Bounds without integrals for an oscillator with a non-polynomial term in four dimensions

(a) A particle in four dimensions has H = −∇² + V with V = r²/2 − 6/(1 + r²) (ħ²/2m = 1). E₀ is its lowest energy with angular momentum ℓ = 1. Enclose E₀ between the extremes of local energies.
(b) As in (a), with V = r²/2 − 10/(1 + r²).
(c) As in (a), with V = r²/2 − 16/(1 + r²).

Bounds are rounded outwards (lower ones down, upper ones up). Gaps and percentages come from the rounded numbers as printed.

(a) Writing ψ = rYf(r), with Y a spherical harmonic, makes f a radial function in 6 dimensions, with ∇²f = f″ + 5f′/r and weight r⁵. Put y = 1/(1 + r²) ∈ (0, 1], so that y′ = −2ry², r² = 1/y − 1 and V = 1/(2y) − 1/2 − 6y.

The positive function φ = exp(−∫W dr) has the local energy U = Hφ/φ = V + div W − W², where div W = W′ + 5W/r. Barta's inequality gives E₀ ≥ inf U. If φ has finite energy, its energy is an average of U, so E₀ ≤ sup U too.

With W = r(a + by), U = (1/2 − a²)/y + a² − 2ab + 6a − 1/2 + (2ab − b² + 4b − 6)y + (b² + 2b)y², and inf U is largest near a = 0.707 and b = 0.961. For W = r(7/10 + 39y/40),
  div W = 21/5 + 39y/10 + 39y²/20 and W² = 49/(100y) + 7/8 − 663y/1600 − 1521y²/1600
  U = 1/(100y) + 113/40 − 2697y/1600 + 4641y²/1600
  y(U − 261/100) = 1/100 + 43y/200 − 2697y²/1600 + 4641y³/1600 = (4641/1600)y(y − 3/10)² + (219/4000)(y − 5/12)² + (19/38400 − 69y/160000) ≥ 0
so E₀ ≥ 261/100 = 2.61.

The same form can make sup U small instead. For W = r(23/30 + 2y/3),
  div W = 23/5 + 8y/3 + 4y²/3 and W² = 529/(900y) + 391/900 − 26y/45 − 4y²/9
  U = −79/(900y) + 3299/900 − 124y/45 + 16y²/9
  y(11/4 − U) = 79/900 − 206y/225 + 124y²/45 − 16y³/9 = (16/9)(y − 1/5)²(1 − y) + (4/15)(y − 1/4)² ≥ 0
so E₀ ≤ 11/4 = 2.75. Here W → ∞ as r → ∞, so φ decays.

So 2.610 ≤ E₀ ≤ 2.750, a gap of 1.6% of the height above the bottom of the well (8.68). Numerically (uncertified) E₀ ≈ 2.6765. On the same scale the lower bound misses it by 0.77%, and the upper by 0.85%.

(b) Put y = 1/(1 + r²) ∈ (0, 1], so that y′ = −2ry², r² = 1/y − 1 and V = 1/(2y) − 1/2 − 10y.

With W = r(a + by), U = (1/2 − a²)/y + a² − 2ab + 6a − 1/2 + (2ab − b² + 4b − 10)y + (b² + 2b)y², and inf U is largest near a = 0.707 and b = 1.58. For W = r(7/10 + 8y/5),
  div W = 21/5 + 32y/5 + 16y²/5 and W² = 49/(100y) + 7/4 + 8y/25 − 64y²/25
  U = 1/(100y) + 39/20 − 98y/25 + 144y²/25
  y(U − 13/10) = 1/100 + 13y/20 − 98y²/25 + 144y³/25 = (144/25)y(y − 7/20)² + (14/125)(y − 1/4)² + 3/1000 + y/2500 ≥ 0
so E₀ ≥ 13/10 = 1.3.

The same form can make sup U small instead. For W = r(17/20 + 21y/20),
  div W = 51/10 + 21y/5 + 21y²/10 and W² = 289/(400y) + 17/16 − 273y/400 − 441y²/400
  U = −89/(400y) + 283/80 − 2047y/400 + 1281y²/400
  y(79/50 − U) = 89/400 − 783y/400 + 2047y²/400 − 1281y³/400 = (y − 1/4)²(2813/800 − 1281y/400) + 7/2560 + y/1280 ≥ 0
so E₀ ≤ 79/50 = 1.58. Here W → ∞ as r → ∞, so φ decays.

With W = r(a + by + ky²), U = (1/2 − a²)/y + a² − 2ab + 6a − 1/2 + (2ab − 2ak − b² + 4b − 10)y + (2ak + b² − 2bk + 2b + 2k)y² + (2bk − k² + 4k)y³ + k²y⁴, and inf U is largest near a = 0.707, b = 1.74 and k = −0.544. For W = r(7/10 + 87y/50 − 27y²/50),
  div W = 21/5 + 174y/25 + 12y²/5 − 54y³/25 and W² = 49/(100y) + 973/500 − 411y/2500 − 10377y²/2500 + 5427y³/2500 − 729y⁴/2500
  U = 1/(100y) + 877/500 − 7189y/2500 + 16377y²/2500 − 10827y³/2500 + 729y⁴/2500
  y(U − 3491/2500) = 1/100 + 447y/1250 − 7189y²/2500 + 16377y³/2500 − 10827y⁴/2500 + 729y⁵/2500 = (y − 1/3)²[(1 − y)[y(2403/625 − 729y/2500) + 21/250] + 7/1250] + (1/625)(y − 1/6)² ≥ 0
so E₀ ≥ 3491/2500 > 1.396.

So 1.396 ≤ E₀ ≤ 1.580, a gap of 1.6% of the height above the bottom of the well (11.4). Numerically (uncertified) E₀ ≈ 1.4461. On the same scale the lower bounds 1.300 and 1.396 miss it by 1.3% and 0.44%, and the upper by 1.2%.

(c) Put y = 1/(1 + r²) ∈ (0, 1], so that y′ = −2ry², r² = 1/y − 1 and V = 1/(2y) − 1/2 − 16y.

With W = r(a + by), U = (1/2 − a²)/y + a² − 2ab + 6a − 1/2 + (2ab − b² + 4b − 16)y + (b² + 2b)y², and inf U is largest near a = 0.707 and b = 2.41. For W = r(2/3 + 5y/2),
  div W = 4 + 10y + 5y² and W² = 4/(9y) + 26/9 + 35y/12 − 25y²/4
  U = 1/(18y) + 11/18 − 107y/12 + 45y²/4
  y(U + 31/30) = 1/18 + 74y/45 − 107y²/12 + 45y³/4 = (45/4)y(y − 5/12)² + (11/24)(y − 1/3)² + (1/216 − y/320) ≥ 0
so E₀ ≥ −31/30 > −1.04.

The same form can make sup U small instead. For W = r(1 + 19y/12),
  div W = 6 + 19y/3 + 19y²/6 and W² = 1/y + 13/6 − 95y/144 − 361y²/144
  U = −1/(2y) + 10/3 − 1297y/144 + 817y²/144
  y(−1/2 − U) = 1/2 − 23y/6 + 1297y²/144 − 817y³/144 = (1 − y)[(50/9)(y − 3/10)² + 17y²/144] ≥ 0
so E₀ ≤ −1/2 = −0.5. Here W → ∞ as r → ∞, so φ decays.

With W = r(a + by + ky²), U = (1/2 − a²)/y + a² − 2ab + 6a − 1/2 + (2ab − 2ak − b² + 4b − 16)y + (2ak + b² − 2bk + 2b + 2k)y² + (2bk − k² + 4k)y³ + k²y⁴, and inf U is largest near a = 0.707, b = 2.76 and k = −0.937. For W = r(7/10 + 83y/30 − 14y²/15),
  div W = 21/5 + 166y/15 + 11y²/3 − 56y³/15 and W² = 49/(100y) + 203/60 + 2227y/900 − 10361y²/900 + 1358y³/225 − 196y⁴/225
  U = 1/(100y) + 19/60 − 6667y/900 + 13661y²/900 − 2198y³/225 + 196y⁴/225
  y(U + 13/16) = 1/100 + 271y/240 − 6667y²/900 + 13661y³/900 − 2198y⁴/225 + 196y⁵/225 = (y − 3/8)²[y(1 − y)(371/45 − 196y/225) + (7/180 − 89y/3600)] + 29/6400 + 187y/76800 ≥ 0
so E₀ ≥ −13/16 > −0.82.

So −0.82 ≤ E₀ ≤ −0.50, a gap of 2.1% of the height above the bottom of the well (15.3). Numerically (uncertified) E₀ ≈ −0.698. On the same scale the lower bounds −1.04 and −0.82 miss it by 2.2% and 0.80%, and the upper by 1.3%.